Low levels of a Cornell potential with a softened coupling for strangeonium, bounded by tangent power laws

In the continuum in three dimensions, H = −2∇² + V(r), in GeV and GeV⁻¹, for two quarks of mass 0.5, with V(r) = −0.6(1 − e^(−4r))/r + 0.16r. A level (n,ℓ) has n radial nodes and angular momentum ℓ. Bound (0,0), (0,1), (0,2), (1,1), (2,0), (1,2), (2,1), (1,3) and (3,0), with errors relative to each level's kinetic energy.

Bounds are rounded outwards (lower ones down, upper ones up). Errors and gaps come from the printed numbers.

Here V′ = 0.6/r² + 0.16 + (−0.6/r² − 2.4/r)e^(−4r) is positive, and V″ = 1.2(1 + 4r + 8r²)e^(−4r)/r³ − 1.2/r³. If V is a convex function of h(r), each tangent c + a h lies below V and bounds every level from below, by min–max. Concavity gives upper bounds. Any contact radius t is valid. The tables round the best t, and give the tangent's a and c, the level in the potential a h, and the bound that results. Errors are measured from the middle of the node count's intervals, in the last table.

For h = −1/r, rV″ + 2V′ = 0.32 + 9.6e^(−4r) is positive, so V is convex in h. Then a = 0.6 + 0.16t² + (−0.6 − 2.4t)e^(−4t) and c = 0.32t − 2.4e^(−4t). The Coulomb levels give E ≥ c − 0.125a²/N², with N = n + ℓ + 1. This is best where t³V′ = 0.04t(15 + 4t²) − 0.6t(1 + 4t)e^(−4t) equals 4N².
level | N | t | a | c | level of a h | lower | error
(0,0) | 1 | 2.5 | 1.5997 | 0.7999 | −0.3199 | 0.480 | 43%
(0,1) | 2 | 4.4 | 3.6976 | 1.4080 | −0.4273 | 0.980 | 28%
(0,2) | 3 | 5.9 | 6.170 | 1.8880 | −0.5287 | 1.359 | 21%
(1,1) | 3 | 5.9 | 6.170 | 1.8880 | −0.5287 | 1.359 | 54%
(2,0) | 3 | 5.9 | 6.170 | 1.8880 | −0.5287 | 1.359 | 79%
(1,2) | 4 | 7.2 | 8.8944 | 2.30400 | −0.61805 | 1.685 | 44%
(2,1) | 4 | 7.2 | 8.8944 | 2.30400 | −0.61805 | 1.685 | 66%
(1,3) | 5 | 8.4 | 11.8896 | 2.6880 | −0.7068 | 1.981 | 37%
(3,0) | 4 | 7.2 | 8.8944 | 2.30400 | −0.61805 | 1.685 | 84%

For h = r², rV″ − V′ = −1.8/r² − 0.16 + (1.8/r² + 7.2/r + 9.6)e^(−4r) is negative, so V is concave in h. Then a = 0.02(15 + 4t²)/t³ − 0.3(1 + 4t)e^(−4t)/t³ and c = −0.9/t + 0.08t + (0.9/t + 1.2)e^(−4t). The oscillator gives E ≤ c + M√(2a), with M = 4n + 2ℓ + 3. This is best where t³V′ = 0.04t(15 + 4t²) − 0.6t(1 + 4t)e^(−4t) equals M².
level | M | t | a | c | level of a h | upper | error
(0,0) | 3 | 3.5 | 0.029854 | 0.0229 | 0.7331 | 0.756 | 31%
(0,1) | 5 | 5.2 | 0.01752 | 0.2429 | 0.9359 | 1.179 | 15%
(0,2) | 7 | 6.6 | 0.0131647 | 0.3916 | 1.1358 | 1.528 | 9.4%
(1,1) | 9 | 7.8 | 0.0108886 | 0.5086 | 1.3281 | 1.837 | 20%
(2,0) | 11 | 9 | 0.0093004 | 0.6200 | 1.5002 | 2.121 | 27%
(1,2) | 11 | 9 | 0.0093004 | 0.6200 | 1.5002 | 2.121 | 16%
(2,1) | 13 | 10.1 | 0.0082120 | 0.7189 | 1.6660 | 2.385 | 22%
(1,3) | 13 | 10.1 | 0.0082120 | 0.7189 | 1.6660 | 2.385 | 13%
(3,0) | 15 | 11.1 | 0.00742656 | 0.80692 | 1.82810 | 2.636 | 25%

For h = −1/√r, rV″ + 3V′/2 = −0.3/r² + 0.24 + (0.3/r² + 1.2/r + 9.6)e^(−4r) is positive, so V is convex in h. Then a = 0.08(15 + 4t²)/√t − 1.2(1 + 4t)e^(−4t)/√t and c = 0.6/t + 0.48t + (−0.6/t − 4.8)e^(−4t). By scaling, E ≥ c + 2ε(0.5a)^(4/3), where ε is a node-count bound for −∇² − 1/√r.
level | ε | t | a | c | level of a h | lower | error
(0,0) | −0.43805 | 2.8 | 2.2163 | 1.5582 | −1.0047 | 0.553 | 23%
(0,1) | −0.28662 | 4.6 | 3.7166 | 2.3384 | −1.3097 | 1.028 | 18%
(0,2) | −0.22151 | 6 | 5.1929183 | 2.9800000 | −1.5810004 | 1.398 | 14%
(1,1) | −0.20981 | 6.4 | 5.6554 | 3.1657 | −1.6779 | 1.487 | 34%
(2,0) | −0.19756 | 6.8 | 6.1345 | 3.3522 | −1.7609 | 1.591 | 47%
(1,2) | −0.17682 | 7.7 | 7.2698 | 3.7739 | −1.9764 | 1.797 | 28%
(2,1) | −0.16942 | 8 | 7.6650 | 3.9150 | −2.0322 | 1.882 | 41%
(1,3) | −0.15424 | 8.8 | 8.7581 | 4.2922 | −2.2100 | 2.082 | 24%
(3,0) | −0.16171 | 8.4 | 8.2046 | 4.1034 | −2.1239 | 1.979 | 50%

For h = r, V″ = 1.2(1 + 4r + 8r²)e^(−4r)/r³ − 1.2/r³ is negative, so V is concave in h. Then a = 0.6/t² + 0.16 + (−0.6/t² − 2.4/t)e^(−4t) and c = (1.2/t + 2.4)e^(−4t) − 1.2/t. By scaling, E ≤ c + 2ε(0.5a)^(2/3), where ε is a node-count bound for −∇² + r.
level | ε | t | a | c | level of a h | upper | error
(0,0) | 2.3382 | 3.3 | 0.21509 | −0.3636 | 1.0576 | 0.694 | 15%
(0,1) | 3.3613 | 5 | 0.18400 | −0.24000 | 1.37003 | 1.131 | 4.2%
(0,2) | 4.2482 | 6.4 | 0.174648 | −0.18750 | 1.67234 | 1.4849 | 1.7%
(1,1) | 4.8845 | 7.4 | 0.170957 | −0.1622 | 1.8956 | 1.734 | 4.4%
(2,0) | 5.5206 | 8.4 | 0.1685034 | −0.1429 | 2.1220 | 1.980 | 7.1%
(1,2) | 5.6298 | 8.6 | 0.16811 | −0.1395 | 2.1606 | 2.022 | 2.5%
(2,1) | 6.2077 | 9.5 | 0.16665 | −0.1263 | 2.3685 | 2.243 | 3.8%
(1,3) | 6.3322 | 9.7 | 0.16638 | −0.1237 | 2.4134 | 2.290 | 1.5%
(3,0) | 6.7868 | 10.4 | 0.165547 | −0.1154 | 2.5780 | 2.463 | 5.3%

A validated node count gives the true levels. They are shown with the gap between the best bounds above, the uncertified kinetic energy and mean radius, and the local power 1 + rV″/V′ there:
level | E between | envelope gap | ⟨T⟩ | ⟨r⟩ | power
(0,0) | 0.6392 and 0.6393 | 38% | 0.374 | 3.19 | 0.46
(0,1) | 1.1116 and 1.1117 | 22% | 0.464 | 4.93 | 0.73
(0,2) | 1.47547 and 1.47548 | 15% | 0.561 | 6.36 | 0.83
(1,1) | 1.7055 and 1.7056 | 38% | 0.642 | 7.34 | 0.87
(2,0) | 1.9286 and 1.9287 | 54% | 0.723 | 8.30 | 0.90
(1,2) | 2.0038 and 2.0039 | 31% | 0.726 | 8.53 | 0.90
(2,1) | 2.2126 and 2.2127 | 45% | 0.800 | 9.42 | 0.92
(1,3) | 2.2778 and 2.2779 | 26% | 0.809 | 9.65 | 0.92
(3,0) | 2.4164 and 2.4165 | 55% | 0.873 | 10.3 | 0.93

Of the eight steps between these levels in order of energy, the envelopes prove (0,0) < (0,1), (0,1) < (0,2) and (0,2) < (1,1). Convexity in −1/r itself (Baumgartner–Grosse–Martin) puts (1,1) above (0,2), (2,0) above (1,1), (2,1) above (1,2) and (3,0) above (2,1), in fact by 0.23, 0.22, 0.21 and 0.20. Concavity in r² puts (2,0) below (1,2) and (2,1) below (1,3), in fact by 0.075 and 0.065.